The magnetization curve of a spin-(1, ½) Heisenberg strip with two sites, one triangle and one square per cell

Each cell n ∈ ℤ has spins aₙ and bₙ of lengths 1 and ½ (ħ = 1), and

H = H₀ − h Sᶻ_total, with H₀ = Σₙ [aₙ·bₙ + bₙ·aₙ₊₂ + aₙ·aₙ₊₁ + bₙ·bₙ₊₂].

Bound M, the ground state's Sᶻ per cell, for h ≥ 0.

Bounds on energies, M and h are rounded outwards (lower ones down, upper ones up). Widths come from the printed bounds.

Let e(h) be the ground-state energy per cell. At h = 4, the translates of

K = 0.3 a₂·b₂ + 0.7 a₃·b₃ + 0.7 b₁·a₃ + 0.3 b₂·a₄ + 0.5 a₂·a₃ + 0.5 a₃·a₄ + b₁·b₃ − 0.9 aᶻ₂ − 2.2 aᶻ₃ − 0.9 aᶻ₄ − 1.3 bᶻ₁ − 1.4 bᶻ₂ − 1.3 bᶻ₃

add up to H. The lowest sectors of K begin at −3.880 for total Sᶻ = ½ (48 states), −4.221 for 3/2 (35), −4.3534 for 5/2 (18) and −4.325 for 7/2 (6). So e(4) ≥ −4.354.

Below, L ≤ e comes in the same way from clusters of up to nine spins, with optimized weights. These are separate certificates, which are not printed, and L(4) = −4.261 improves on the bound from K. A matrix-product state with ⟨H₀⟩ ≤ ε and magnetization m (both rounded safely) gives e ≤ U = ε − hm, rounded up. Reversing all spins shows that M ≥ 0 for h > 0. A ground state at h is a trial state at h′, so (h′ − h)M ≤ U(h) − L(h′), and the best h′ on each side gives the last column. A cluster certificate proves M = 1.5 for h > 5.562.

h | ε | m | U | L | proved M
0 | −2.3466 | 0 | −2.3466 | −2.427 | within ±0.19
0.5 | −2.3245 | 0.077 | −2.363 | −2.451 | 0 to 0.30
1 | −2.2297 | 0.2024 | −2.4321 | −2.531 | 0.005 to 0.42
1.5 | −2.0666 | 0.333 | −2.5661 | −2.659 | 0.11 to 0.54
2 | −1.8378 | 0.4637 | −2.7652 | −2.849 | 0.23 to 0.66
2.5 | −1.5413 | 0.5954 | −3.0298 | −3.1 | 0.37 to 0.79
3 | −1.18 | 0.7268 | −3.3604 | −3.425 | 0.52 to 0.91
3.5 | −0.7567 | 0.8571 | −3.7565 | −3.815 | 0.66 to 1.01
4 | −0.2639 | 0.9885 | −4.2179 | −4.261 | 0.80 to 1.15
4.5 | 0.303 | 1.1219 | −4.7455 | −4.789 | 0.96 to 1.25
5 | 0.9262 | 1.2531 | −5.3393 | −5.366 | 1.10 to 1.35
5.5 | 1.827 | 1.4236 | −6.0028 | −6.0127 | 1.27 to 1.495
6 | 2.25 | 1.5 | −6.75 | −6.75 | 1.5

The trial magnetization rises at every step of this grid until it saturates.

At h = 3, the rows 2.5 and 4 give (−3.1 + 3.3604)/0.5 ≤ M ≤ (−3.3604 + 4.261)/1. That interval depends on the cluster (a run of sites in the order a₁, b₁, a₂, …) as follows. The row b₁…a₄ beats the −4.354 of K on the same cluster, because K has simple weights in place of the optimal ones.

best of up to three clusters of each length, by the sum of both L | L(2.5) | L(4) | M(3) | width, as a part of saturation | time
b₁…b₃ | −3.472 | −4.488 | 0 to 1.13 | 75% | 0.07 s
b₁…a₄ | −3.21 | −4.34 | 0.30 to 0.98 | 45% | 0.2 s
a₁…a₄ | −3.163 | −4.306 | 0.39 to 0.95 | 37% | 0.7 s
b₁…a₅ | −3.117 | −4.291 | 0.48 to 0.94 | 31% | 0.8 s
first table (up to 9 spins) | −3.1 | −4.261 | 0.52 to 0.91 | 26% | 4 s

The rounded table can't prove an exactly flat plateau, but it limits how wide one can be. A state of magnetization M has ⟨H₀⟩ ≥ L + hM for every row of the first table. To be a ground state it must lie at or below every trial energy, which is possible only between the fields listed here for chosen values of M.

M | ⟨H₀⟩ ≥ | lowest h | highest h
0 | −2.427 | 0 | (−2.2297 + 2.427)/0.2024 ≤ 0.98
1/2 | −1.849 | (−1.849 + 2.0666)/(0.5 − 0.333) ≥ 1.30 | (−1.18 + 1.849)/(0.7268 − 0.5) ≤ 2.95
1 | −0.261 | (−0.261 + 0.7567)/(1 − 0.8571) ≥ 3.46 | (0.303 + 0.261)/(1.1219 − 1) ≤ 4.63